A ring of 26 squares around 1/6 of a flux quantum

· · · · A B C
D E F G H I J
K L M N ○ O P
Q R S ○ ○ T ·
U V W X Y Z ·

A flux f = 1/6 threads the hole ○, and the lettered unit squares are field-free, with Neumann walls. Bound the lowest eigenvalue λ₁ of the continuum magnetic Laplacian.

Bounds, including those on the difference between two levels, are rounded outwards (lower ones down, upper ones up). Gaps and that difference come from the printed bounds.

For an upper bound, let ψ have constant modulus, and let its phase change only across the strips from the hole to the outside: T, X and Y of length 1; AH, GN and OP of length 2; QRS of length 3; KLMN of length 4. They cross at right angles in N, and add like resistors, to Σ1/length = 61/12, so λ₁ ≤ (π/3)²/(26×61/12) ≤ 0.00830.

From below, split ψ into its means on the squares and a remainder, which costs at least π². That gives 1/λ₁ ≤ 1/a + 1/π², where a is the lowest level of the squares' graph Laplacian, with the phase π/3 on WX. Less 0.00441, that matrix has these Gaussian pivots:

square | neighbours | diagonal | pivot
A | B H | 1.99559 | 1.996
B | A C I | 2.99559 | 2.494
C | B J | 1.99559 | 1.595
D | E K | 1.99559 | 1.996
E | D F L | 2.99559 | 2.494
F | E G M | 2.99559 | 2.595
G | F H N | 2.99559 | 2.610
H | A G I | 2.99559 | 1.985
I | B H J O | 3.99559 | 2.705
J | C I P | 2.99559 | 1.706
K | D L Q | 2.99559 | 2.375
L | E K M R | 3.99559 | 2.876
M | F L N S | 3.99559 | 3.006
N | G M | 1.99559 | 0.997
O | I P T | 2.99559 | 2.458
P | J O | 1.99559 | 0.705
Q | K R U | 2.99559 | 2.434
R | L Q S V | 3.99559 | 2.893
S | M R W | 2.99559 | 1.869
T | O Z | 1.99559 | 1.173
U | Q V | 1.99559 | 1.443
V | R U W | 2.99559 | 1.446
W | S V X | 2.99559 | 1.101
X | W Y | 1.99559 | 1.088
Y | X Z | 1.99559 | 1.076
Z | T Y | 1.99559 | 0.00012

All 26 are positive, so a > 0.00441 and λ₁ ≥ 0.00440. On Crouzeix–Raviart triangles of diameter h:

h | edges | Liu's bound | linear Ritz | gap/Ritz | time
1 | 172 | 0.00477 | 0.00586 | 19% | 20 ms
1/2 | 656 | 0.00505 | 0.00549 | 8.0% | 50 ms
1/4 | 2560 | 0.00517 | 0.00535 | 3.4% | 90 ms
1/8 | 10112 | 0.005221 | 0.005290 | 1.3% | 0.5 s

Given Liu's bound on a higher level, Lehmann–Goerisch with quartic elements encloses two.

f | graph bound | given | λ₁ | λ₂ | strips' bound
1/12 | 0.00110 | λ₃ ≥ 0.32 | 0.001330 to 0.001331 | 0.1306 to 0.1307 | π²/4758 ≤ 0.00208
1/6 | 0.00440 | λ₃ ≥ 0.33 | 0.005254 to 0.005255 | 0.1204 to 0.1205 | 2π²/2379 ≤ 0.00830
1/4 | 0.00969 | λ₃ ≥ 0.345 | 0.01153 to 0.01154 | 0.1065 to 0.1066 | 3π²/1586 ≤ 0.0187
1/3 | 0.0164 | λ₃ ≥ 0.358 | 0.01960 to 0.01961 | 0.09164 to 0.09166 | 8π²/2379 ≤ 0.0332
5/12 | 0.0235 | λ₃ ≥ 0.369 | 0.02788 to 0.02789 | 0.07876 to 0.07878 | 25π²/4758 ≤ 0.0519
1/2 | 0.0271 | λ₃ ≥ 0.373 | 0.03205 to 0.03206 | 0.07298 to 0.07299 | 6π²/793 ≤ 0.0747

At f = 1/2 they avoid crossing by 0.0409 to 0.0410, and the lower quartic state has these probabilities, in percent and uncertified:

   ·    ·    ·    ·  3.7  3.3  3.1
 6.1  5.9  5.5  4.8  3.7  2.9  2.7
 5.9  5.7  5.3  5.1    ○  1.7  2.1
 5.7  5.3  4.7    ○    ○  0.5    ·
 5.5  4.9  3.7  1.8  0.4 <0.1    ·